Sturmian bounds for H₄³⁺ as a rectangle

Nuclei 1,2 (charge 1) are at height z = 2, 1 from the z axis, at azimuths 0° and 180°; nuclei 3,4 (charge 1) are at height z = −2, 1 from the z axis, at azimuths 0° and 180°. They are held fixed. An electron in ℝ³, at distances r₁, …, r₄ from them, has H = −½Δ − 1/r₁ − 1/r₂ − 1/r₃ − 1/r₄ in atomic units. We enclose its ground energy E.

Bounds are rounded outwards (lower ones down, upper ones up). Gaps come from the printed bounds.

The point group D₂h makes all 4 sites equivalent. The table gives the distances Rᵢⱼ, the potential of the other charges Zⱼ, and ⟨H⟩ (rounded up) in each nucleus's own 1s orbital. Distances, overlaps and matrices are shown rounded, but used unrounded.
site | to 1 | to 2 | to 3 | to 4 | Σ Zⱼ/Rᵢⱼ | 1s energy
1 | 0 | 2 | 4 | 4.47 | 0.974 | −1.44
Site 1 gives E ≤ −1.44, and merging all 4 units of charge gives E ≥ −8.

In the inner product of −½Δ + k²/2, k/rᵢ = Σₙ Pᵢₙ/n, where Pᵢₙ projects on the n² Sturmians of shell n about site i (hydrogen orbitals, all with exponent k). So H ≥ −k²/2 exactly when K = Σ ZᵢPᵢₙ/n is at most k (Birman–Schwinger). Past shell N, replacing 1/n by 1/(N+1) raises K and gives a lower bound on E, while replacing it by 0 gives an upper bound. As Σₙ Pᵢₙ = 1, either leaves a finite matrix.

For N = 1, K ≤ 2 + ½Σ ZᵢPᵢ₁, and that sum's nonzero eigenvalues are those of Mᵢⱼ = S(Rᵢⱼ)Zⱼ, with the overlap S(R) = (1+kR)e^(−kR). For a positive v, the top one lies between the least and greatest (Mv)ᵢ/vᵢ (Collatz–Wielandt). At k = 2.55, S(2) = 0.037 and the rest are under 0.0005. Each row sums to 1 + 0.037 + …, which unrounded is at most 1.038. So K ≤ 2 + 1.038/2 ≤ 2.55, and E ≥ −3.25125.
For the upper bound, K ≥ Σ ZᵢPᵢ₁. At k = 1.3, S(2) = 0.267, S(4) = 0.034 and S(4.47) = 0.020. Each row sums to 1 + 0.267 + 0.034 + 0.020, which unrounded is at least 1.321. So K reaches 1.321 ≥ 1.3, and E ≤ −0.845.

More shells, with k tuned, give these bounds in interval arithmetic. Only functions invariant under D₂h are needed, as the ground state is positive.
N | functions | tail 4/(N+1) | lower | upper | gap/(−E) | time
1 | 1 | 2 | −3.18 | −0.86 | 142% | 10 ms
2 | 4 | 4/3 | −2.16 | −1.13 | 63% | 8 ms
3 | 10 | 1 | −1.84 | −1.34 | 31% | 10 ms
4 | 20 | 4/5 | −1.72 | −1.48 | 15% | 10 ms
6 | 56 | 4/7 | −1.655 | −1.598 | 3.5% | 10 ms
8 | 120 | 4/9 | −1.644 | −1.620 | 1.5% | 20 ms
12 | 364 | 4/13 | −1.6374 | −1.6294 | 0.49% | 0.1 s
16 | 816 | 4/17 | −1.6357 | −1.6319 | 0.23% | 0.8 s
20 | 1540 | 4/21 | −1.6351 | −1.6330 | 0.13% | 3.0 s
From N = 12 to 20 the gap falls like N^−2.6. The upper bound passes site 1's −1.44 by N = 4. An uncertified Ritz calculation in 208 Gaussians gives −1.6343.

A cut only misprices the weight beyond it. Here, uncertified, are the N = 20 trial state's weights ⟨Pᵢₙ⟩ in percent, the Gaussians' ⟨1/rᵢ⟩ = −∂E/∂Zᵢ, and the same derivative of the N = 2 lower bound.
site | n=1 | 2 | 3 | 4 | 5 | n>5 | ⟨1/rᵢ⟩ | at N=2
1 | 22.5 | 18.8 | 15.3 | 12.3 | 14.4 | 16.7 | 0.536 | 0.945
So ⟨−½Δ⟩ ≈ −1.634 + 4×0.536 ≈ 0.51.

Multiplying every length by t, at N = 16, with the nuclear repulsion U ≥ 1.947/t:
t | E | gap/(−E) | E + U at least
0.25 | [−3.97215, −3.97125] | 0.023% | 3.81
0.5 | [−2.6170, −2.6154] | 0.061% | 1.27
0.75 | [−1.9931, −1.9906] | 0.13% | 0.602
1 | [−1.6357, −1.6319] | 0.23% | 0.311
1.25 | [−1.4058, −1.4001] | 0.41% | 0.151
1.5 | [−1.2466, −1.2387] | 0.64% | 0.0514
2 | [−1.045, −1.029] | 1.6% | −0.0715
E rises with t (Lieb–Simon), so each row's lower bound holds out to the next, starting from −8 at t = 0. That keeps E + U above hydrogen's −0.5 for all t ≤ 2.